Choosing N-representability conditions beyond P, Q and G: 8 electrons in 7 orbitals of the molecule NSC=O with its C–O bond stretched to 1.40 Å

The molecule CH₃NOS (SMILES NSC=O), with its C–O bond stretched from 1.20 to 1.40 Å. Bond lengths in Å: S–C 1.74. We keep 8 electrons in 7 localized RHF/6-31G orbitals, and freeze the other 32. Filled in the mean field: 1 = σ(S–C), 2 = σ(C–O), 3 = π(C–O), 4 = p(S). Empty: 5 = π*(C–O), 6 = σ*(C–O), 7 = σ*(S–C).

H = Σ h_pq E_pq + ½ Σ (pq|rs)(E_pq E_rs − δ_qr E_ps), where E_pq = a_p†a_q + b_p†b_q, and a and b annihilate up and down electrons. Our bounds are for this finite model, defined by these rounded integrals, with h_pq = h_qp, (pq|rs) = (qp|rs) = (rs|pq) and all others zero. Repulsion integrals under 12 were replaced by their mean field. All energies are in millihartree.
h11 = −3633, h22 = −4089, h33 = −3227, h44 = −2610, h55 = −3007, h66 = −3042, h77 = −2720, h12 = −131, h13 = −2, h14 = −8, h16 = −102, h17 = 308, h24 = 1, h26 = 43, h27 = 13, h34 = −96, h35 = −15, h45 = −236, h56 = −2, h57 = −7, h67 = 45
(11|11) = 631, (11|22) = 383, (11|33) = 311, (11|44) = 405, (11|55) = 423, (11|66) = 391, (11|77) = 532, (22|22) = 772, (22|33) = 573, (22|44) = 246, (22|55) = 503, (22|66) = 699, (22|77) = 379, (33|33) = 581, (33|44) = 222, (33|55) = 452, (33|66) = 555, (33|77) = 306, (44|44) = 447, (44|55) = 292, (44|66) = 248, (44|77) = 384, (55|55) = 498, (55|66) = 506, (55|77) = 406, (66|66) = 681, (66|77) = 387, (77|77) = 496
(12|12) = 13, (14|14) = 33, (15|15) = 24, (16|16) = 18, (17|17) = 129, (23|23) = 53, (25|25) = 24, (26|26) = 188, (27|27) = 16, (35|35) = 137, (36|36) = 27, (45|45) = 47, (47|47) = 20, (56|56) = 34, (57|57) = 23, (67|67) = 22
(11|12) = 14, (11|17) = −52, (11|26) = 84, (11|27) = −25, (11|34) = 27, (11|35) = 84, (11|45) = 18, (22|12) = 16, (22|16) = 34, (22|17) = −107, (22|26) = −58, (22|27) = 23, (22|35) = −52, (22|45) = 81, (33|16) = 24, (33|17) = −69, (33|26) = −101, (33|27) = 18, (33|34) = −16, (33|35) = −119, (33|45) = 70, (44|17) = 56, (44|26) = 32, (44|27) = −18, (44|35) = 41, (44|45) = −56, (55|12) = 12, (55|17) = −99, (55|26) = 30, (55|34) = 18, (55|35) = 26, (55|45) = 69, (66|16) = 25, (66|17) = −111, (66|26) = −57, (66|27) = 22, (66|35) = −51, (66|45) = 81, (77|17) = −44, (77|26) = 75, (77|27) = −16, (77|34) = 19, (77|35) = 70
(12|16) = 13, (12|17) = −15, (12|26) = 14, (12|67) = −12, (13|15) = 13, (13|57) = −12, (14|15) = 12, (14|47) = 17, (14|57) = −18, (15|23) = 12, (15|56) = 12, (15|57) = −20, (16|67) = −16, (17|26) = −39, (17|34) = −17, (17|35) = −30, (17|45) = −57, (23|56) = 36, (25|36) = 22, (25|56) = 13, (26|34) = 30, (26|35) = 125, (26|67) = 16, (27|67) = 14, (34|35) = 33, (35|67) = 13

How cheaply can we bound the energy E of the lowest singlet to within 3? The variational 2-RDM (two-electron reduced density matrix) lower bound, or bootstrap, is a semidefinite program. Its unknowns are the one- and two-body moments (expectation values), and it minimizes ⟨H⟩ under conditions that the true state meets. The moments that it finds, the minimizer, need not be those of any state. They can be taken real, and averaged over spin rotations. We start with the sum rules ⟨N⟩ = 8, ⟨E_pq N⟩ = 8⟨E_pq⟩ and ⟨S²⟩ = 0, and with ⟨O†O⟩ ≥ 0 for every O that removes two electrons (the P condition), adds two (Q) or moves one (G). At each step we try further conditions, going on to larger ones, up to a limit, if none gains much. We shortlist them by their results, and from that list keep the cheapest that meets the target, or else the cheapest that gains at least three quarters as much as the best.

For orbital 1, say, α1 = a1†a1, β1 = b1†b1, α1′ = 1 − α1, n1 = E11, m1 = 2 − n1, S1 is its spin, and z1, s1 and d1 project on zero, single and double occupation. A configuration lists the number of electrons in each orbital. The upper bound comes from a truncated configuration-interaction (CI) trial state, here multireference CISD (up to two electrons moved from 2222000 or 2202200), at −16421.44. Its main configurations, with their weights rounded down, are 2222000 91.2%, 2202200 3.3%, 2112110 1.5%, 2212100 1.4%, 2022020 0.56%, 1221101 0.55%. We build several such states with the help of full CI, which is affordable here, and pick one with a small error. Full CI also guides the search, by showing how much is left to gain. Numbers are computed in floating point unless they are called proved. Proved bounds are rounded outwards. Unproved energies and gains can be off by 1 in their last digit, as we round them so that they add up. Working uses the printed numbers, an expectation value given without working uses the unrounded moments, and a 0 may be a small number rounded.

Step 1. P, Q and G give −16431.53, which leaves a gap of 10.09. We show a few of the moments, rounded, in units of 10⁻⁴. We mostly pick ones that differ a lot from the trial state's, or that a test below depends on.
moment | meaning | trial state | minimizer
d6 | σ*(C–O) doubly occupied | 66 | 97
n5 | electrons in π*(C–O) | 1141 | 1399
m1n7 | holes in σ(S–C) times electrons in σ*(S–C) | 270 | 407
m4n7 | holes in p(S) times electrons in σ*(S–C) | 69 | 161
n6n7 | electrons in σ*(C–O) times electrons in σ*(S–C) | 7 | 240
S5·S6 | spin correlation of π*(C–O) and σ*(C–O) | −56 | −93
E53² | a pair from π(C–O) to π*(C–O) | −3596 | −3911
Against the trial state, the minimizer changes the terms of H that move no electrons by +20.5. Among the others, it saves most on moving a pair from π(C–O) to π*(C–O) (−4.3), then a pair from σ(C–O) to σ*(C–O) (−4.2), then two electrons from σ(C–O) and π(C–O) to π*(C–O) and σ*(C–O) (−3.9).
With K = n5 + n6 + n7 electrons excited, ⟨K(K − 1)⟩/⟨K⟩ would be 1 for double excitations alone. It is 0.97 in the trial state and 1.45 in the minimizer, whose excitations come in larger bunches.

Erdahl's T1 condition is ⟨O†O + OO†⟩ ≥ 0 for any sum O of products of three annihilators. The three-body terms cancel. T2 is like T1, but for products of a creator followed by two annihilators. The negative eigenvalues of the whole T1 matrix, over spin orbitals, add up to −2131 in those units, with most weight on products of the orbitals 236 (11%), 256 (7%), 356 (6%) and 157 (4%). Those of T2 add up to −10670, led by 3†17 (2%), 5†17 (2%), 6†17 (2%) and 5†26 (2%).

To find the numbered tests, we scan thousands of simple inequalities at the minimizer, and pick a few that it breaks, favouring short ones with a large estimated gain. For contrast, we sometimes add one that it meets.

(1) W = 2 S2·S6 + S5·S6 vanishes unless σ*(C–O) has an unpaired electron. If only orbital 2 has one too, W ≥ −3/2, and if only 5 has, W ≥ −¾. If both have, W is ¾ in the quartet and −¾ ± ½√3 in the doublets. So, rounding down, W ≥ −(13/8) s6.
⟨(13/8) s6 + 2 S2·S6 + S5·S6⟩ = (13/8)(180) + 2(−124) + (−93) = −48.5, which is impossible. The trial state gives 12.4.

(2) X = α1′ + β4′ − α7 takes integer values, so X(X − 1) ≥ 0.
⟨½X(X − 1)⟩ = ⟨α7 + α1′β4′ − α1′α7 − β4′α7⟩ = 132 + 21 − 121 − 43 = −11, which is impossible. The trial state gives 1.4.

(3) Let T = S3 + S4 + S5, the spin of π(C–O), p(S) and π*(C–O), and X = s5 − s3 − s4. If just 5 is singly occupied, X = 1 and a spin is left over, so T² ≥ ¾. Otherwise X ≤ 0. So T² ≥ ¾X.
⟨T² − ¾X⟩ = ⟨(3/2) s3 + (3/2) s4 + 2 S3·S4 + 2 S3·S5 + 2 S4·S5⟩ = (3/2)(347) + (3/2)(83) + 2(−30) + 2(−216) + 2(−66) = 21, so it holds. The trial state gives 59.

T2′ extends T2 by letting each of its two squares add its own single annihilators, on any of the same orbitals, to O. Three sets in braces give the orbitals for each of O's three factors. We can ask that a few orbitals have a positive reduced density matrix, with only the electron numbers and spins that the other orbitals can complete. Its higher moments are new unknowns, shared with any other condition on those orbitals.
A condition's cost is its number of Lagrange multipliers: one for an equation or inequality, and r(r + 1)/2 for each spin block with r rows, which makes 3724 for P, Q and G. Its least eigenvalue is that of its matrix at the current minimizer, in the moments' units, with a row for each distinct product of operators. Its gain is the rise in the bound when we add it and solve again. A density matrix has a row for each allowed state. Higher moments are chosen to make the least eigenvalue as large as possible, even where kept conditions share them.
To search for good orbitals for a type of condition, we estimate the gains of many choices, solve with up to three of the most promising, and list the best. Other candidates may just take the orbitals of a numbered test. In all we solve with 12 conditions, and list 5.
condition | cost | least eigenvalue | gain
T2 on {3}†{1,6}{2,6,7} | 81 | −26 | 0.59
density matrix of {2,5,6} | 105 | −1.7 | 0.69
density matrix of {1,4,7} | 105 | −0.77 | 0.19
T2′ on {4,5}†{6}{2,6} | 108 | −28 | 0.41
T1 on {2}{1,2,3,5}{1,2,3,6,7} | 370 | −42 | 1.20
We keep T1 on {2}{1,2,3,5}{1,2,3,6,7}, and the gap falls to 8.89.

Step 2.
moment | meaning | trial state | minimizer
z2 | σ(C–O) empty | 63 | 82
m1n6 | holes in σ(S–C) times electrons in σ*(C–O) | 13 | 205
m1n7 | holes in σ(S–C) times electrons in σ*(S–C) | 270 | 400
n6n7 | electrons in σ*(C–O) times electrons in σ*(S–C) | 7 | 208
E62E53 | electrons from σ(C–O) to σ*(C–O) and from π(C–O) to π*(C–O) | −2198 | −2339
⟨K(K − 1)⟩/⟨K⟩ is 1.40, against 0.97 in the trial state.

The negative eigenvalues of T1 add up to −1371, led by 356 (7%), 236 (6%), 256 (5%) and 355 (5%). Those of T2 add up to −7780, led by 5†17 (2%), 3†17 (2%), 3†35 (2%) and 5†35 (2%).

(4) This tests the amplitude for moving a pair from σ(S–C) to σ(C–O) with the T1 operators u = a1b1a7, v = a2b2a7 and w = a4b4a7, writing (u,v) for ⟨u†v + vu†⟩.
(u,u) = ⟨α1β1α7 + α1′β1′α7′⟩ = ⟨α7 + α1′β1′ − α1′α7 − β1′α7⟩ = 127 + 81 − 119 − 81 = 8
(v,v) = ⟨α2β2α7 + α2′β2′α7′⟩ = ⟨α7 + α2′β2′ − α2′α7 − β2′α7⟩ = 127 + 82 − 45 − 45 = 119
(w,w) = ⟨α4β4α7 + α4′β4′α7′⟩ = ⟨α7 + α4′β4′ − α4′α7 − β4′α7⟩ = 127 + 52 − 35 − 36 = 108
(u,v) = ⟨a2†b2†b1a1⟩ = 43
(u,w) = ⟨a4†b4†b1a1⟩ = 40
(v,w) = ⟨a4†b4†b2a2⟩ = 6
For O = 3u − v − w, (O,O) = 9(8) + 119 + 108 − 6(43) − 6(40) + 2(6) = −187, which is impossible. The trial state gives 120. Mixing in 187/307 ≈ 61% of the trial state would repair it, so alone it can close at most that much of the gap.

(5) W = 3 S2·S6 − 5 S2·S5 vanishes unless σ(C–O) has an unpaired electron. If only orbital 6 has one too, W ≥ −9/4, and if only 5 has, W ≥ −5/4. If both have, W is −½ in the quartet and −3 or 4 in the doublets. So W ≥ −3 s2.
⟨3 s2 + 3 S2·S6 − 5 S2·S5⟩ = 3(183) + 3(−124) − 5(46) = −53, which is impossible. The trial state gives 25. So alone it can close at most 53/78 ≈ 68% of the gap.

(6) X = α1′ + α4′ − α7 takes integer values, so X(X − 1) ≥ 0.
⟨½X(X − 1)⟩ = ⟨α7 + α1′α4′ − α1′α7 − α4′α7⟩ = 127 + 21 − 119 − 35 = −6, which is impossible. The trial state gives 1.3. So alone it can close at most 6/7.3 ≈ 82% of the gap.

Braces limit O to some orbitals. Three-positivity is ⟨O†O⟩ ≥ 0 for every O with terms of degree one and three, with the three-body moments as new unknowns.
We solve with 30 conditions, and list 12. From a long list like this one we also drop some at random, but never the best of all.
condition | cost | least eigenvalue | gain
(5) alone | 1 | – | 0.06
(4) alone | 1 | – | 0.20
(6) alone | 1 | – | 0.06
(4) with any coefficients | 6 | −17 | 0.23
density matrix of {1,4,7} | 105 | −0.51 | 0.09
T2′ on {2,6}†{5}{3,5} | 108 | −24 | 0.11
T1 on {2,3,5}{2,6,7}{3,5,6,7} | 721 | −43 | 1.05
T1 on {2,3,5,6,7} | 875 | −43 | 1.09
T2′ on {2,3,5}†{2,3}{2,5,6} | 981 | −28 | 0.83
three-positivity on {1,3,7} | 1094 | −8.5 | 0.21
density matrices of {1,5,6,7} and {2,3,5,6} | 1804 | −1.4 | 2.39
T2 on {2,3,5,7}†{2,7}{1,3,6,7} | 2236 | −31 | 1.07
We keep the density matrices of {1,5,6,7} and {2,3,5,6}, and the gap falls to 6.50.

Step 3.
moment | meaning | trial state | minimizer
m2n6 | holes in σ(C–O) times electrons in σ*(C–O) | 424 | 491
m2n7 | holes in σ(C–O) times electrons in σ*(S–C) | 10 | 135
m3n6 | holes in π(C–O) times electrons in σ*(C–O) | 215 | 258
n6n7 | electrons in σ*(C–O) times electrons in σ*(S–C) | 7 | 130
E62E53 | electrons from σ(C–O) to σ*(C–O) and from π(C–O) to π*(C–O) | −2198 | −2316
⟨K(K − 1)⟩/⟨K⟩ is 1.18, against 0.97 in the trial state.

The negative eigenvalues of T1 add up to −688, led by 256 (8%), 236 (8%), 457 (6%) and 355 (5%). Those of T2 add up to −3492, led by 5†17 (2%), 1†45 (2%), 3†17 (2%) and 5†35 (2%).

(7) The spin of p(S) can't pair fully with π(C–O) and π*(C–O) at once. They have spin j ≤ 1, and its product with a spin ½ is at least −(j + 1)/2. So S4·(S3 + S5) ≥ −s4.
⟨s4 + S3·S4 + S4·S5⟩ = 70 + (−9) + (−56) = 5, so it holds. The trial state gives 17.3.

(8) This tests the amplitude for moving an electron from σ(C–O) to σ*(S–C) with the T1 operators u = a2a3a6, v = a1a3a6 and w = a3a6a7.
(u,u) = ⟨α2α3α6 + α2′α3′α6′⟩ = ⟨α6 + α2′α3′ − α2′α6 − α3′α6⟩ = 183 + 33 − 164 − 50 = 2
(v,v) = ⟨α1α3α6 + α1′α3′α6′⟩ = ⟨α6 + α1′α3′ − α1′α6 − α3′α6⟩ = 183 + 17 − 36 − 50 = 114
(w,w) = ⟨α3α6α7 + α3′α6′α7′⟩ = ⟨α3′ − α3′α6 − α3′α7 + α6α7⟩ = 573 − 50 − 17 + 32 = 538
(u,v) = ⟨−a2†a1α3′ + a2†a1α6⟩ = −6 + 21 = 15
(u,w) = ⟨−a7†a2α3′ + a7†a2α6⟩ = −51 + (−3) = −54
(v,w) = ⟨−a7†a1α3′ + a7†a1α6⟩ = −13 + (−5) = −18
For O = 13u − v + w, (O,O) = 169(2) + 114 + 538 − 26(15) + 26(−54) − 2(−18) = −768, which is impossible. The trial state gives 391. So alone it can close at most 768/1159 ≈ 66% of the gap.

Doublet or quartet limits O to that spin.
We solve with 16 conditions, and list 9.
condition | cost | least eigenvalue | gain
(8) alone | 1 | – | 0.09
T1 on {3}{6}{1,2,7} | 27 | −5.0 | 0.10
quartet T1 | 630 | −17 | 0.62
T1 on {1,2,3,6,7} | 875 | −13 | 0.47
T1 on {2,3,5,6,7} | 875 | −7.4 | 0.18
density matrix of {1,2,6,7} | 902 | −0.47 | 0.93
T2′ on {2,3,4,5,7}†{1,7}{1,2,4} | 2603 | −12 | 0.28
T1 on {1,2,3,5,6,7} | 2695 | −17 | 0.79
quartet T2 on {1,2,3,4,5}†{1,3,4,5,6,7}{2,3,4,5,6,7} | 5565 | −22 | 1.31
We keep quartet T2 on {1,2,3,4,5}†{1,3,4,5,6,7}{2,3,4,5,6,7}, and the gap falls to 5.19.

Step 4.
moment | meaning | trial state | minimizer
m1n6 | holes in σ(S–C) times electrons in σ*(C–O) | 13 | 128
m2n7 | holes in σ(C–O) times electrons in σ*(S–C) | 10 | 106
n6n7 | electrons in σ*(C–O) times electrons in σ*(S–C) | 7 | 134
E62² | a pair from σ(C–O) to σ*(C–O) | −1511 | −1626
E62E53 | electrons from σ(C–O) to σ*(C–O) and from π(C–O) to π*(C–O) | −2198 | −2329
Against the trial state, the minimizer changes the terms of H that move no electrons by +13.4. Among the others, it saves most on moving two electrons from σ(C–O) and π(C–O) to π*(C–O) and σ*(C–O) (−3.3), then a pair from σ(C–O) to σ*(C–O) (−2.2), then two electrons from σ(S–C) and p(S) to π*(C–O) and σ*(S–C) (−2.1).
⟨K(K − 1)⟩/⟨K⟩ is 1.14, against 0.97 in the trial state.

The negative eigenvalues of T1 add up to −266, led by 256 (10%), 236 (8%), 126 (6%) and 457 (6%). Those of T2 add up to −1199, led by 6†26 (3%), 7†26 (3%), 7†17 (3%) and 3†35 (3%).

We solve with 11 conditions, and list 8.
condition | cost | least eigenvalue | gain
quartet T1 | 630 | −6.5 | 0.18
density matrix of {1,2,6,7} | 902 | −0.39 | 0.55
T2′ on {1,2,6,7} | 2928 | −9.5 | 0.13
all of T1 | 6958 | −14 | 0.72
T2′ on {1,2,3,4}†{2,3,5,6,7}{2,3,5,6,7} | 7375 | −15 | 0.67
quartet T2 on {1,2,3,5,6,7}†{1,3,4,5,6,7}{2,3,4,5,6,7} | 8001 | −9.6 | 0.49
T2′ on {1,2,3,5,6,7} | 30201 | −35 | 1.36
T2′ on {1,2,3,4,5,6,7}†{1,2,3,5,6}{1,2,3,5,6,7} | 39235 | −38 | 1.85
We keep T2′ on {1,2,3,4,5,6,7}†{1,2,3,5,6}{1,2,3,5,6,7}, and the gap falls to 3.34.

We stop here, as the conditions have grown too costly.

These four additions cost 46974, and fall short of the target. Leaving out each addition in turn would lose 0.00, 0.02, 0.02 and 1.85. For comparison, P, Q and G would leave 5.11 with all of T1 at a cost of 6958, or 2.52 with all of T2′ at a cost of 74781.

For the conditions that we kept, the Lagrange multipliers write H as a constant plus terms with nonnegative expectation values (a sum-of-squares certificate, too long to print). Rounding them and the trial state, checking in exact arithmetic and rounding the result outwards proves −16424.78 ≤ E ≤ −16421.43.
Evaluating the certificate in the trial state shows where the remaining gap is, rounded so as to add up: 0.07 in P, 0.42 in Q, 1.57 in G, 0.05 in the density matrices of {1,5,6,7} and {2,3,5,6}, 0.05 in quartet T2 on {1,2,3,4,5}†{1,3,4,5,6,7}{2,3,4,5,6,7} and 1.18 in T2′ on {1,2,3,4,5,6,7}†{1,2,3,5,6}{1,2,3,5,6,7}. The other condition has under 0.01. Full CI gives −16423.49, so 2.05 of the gap is the trial state's own error.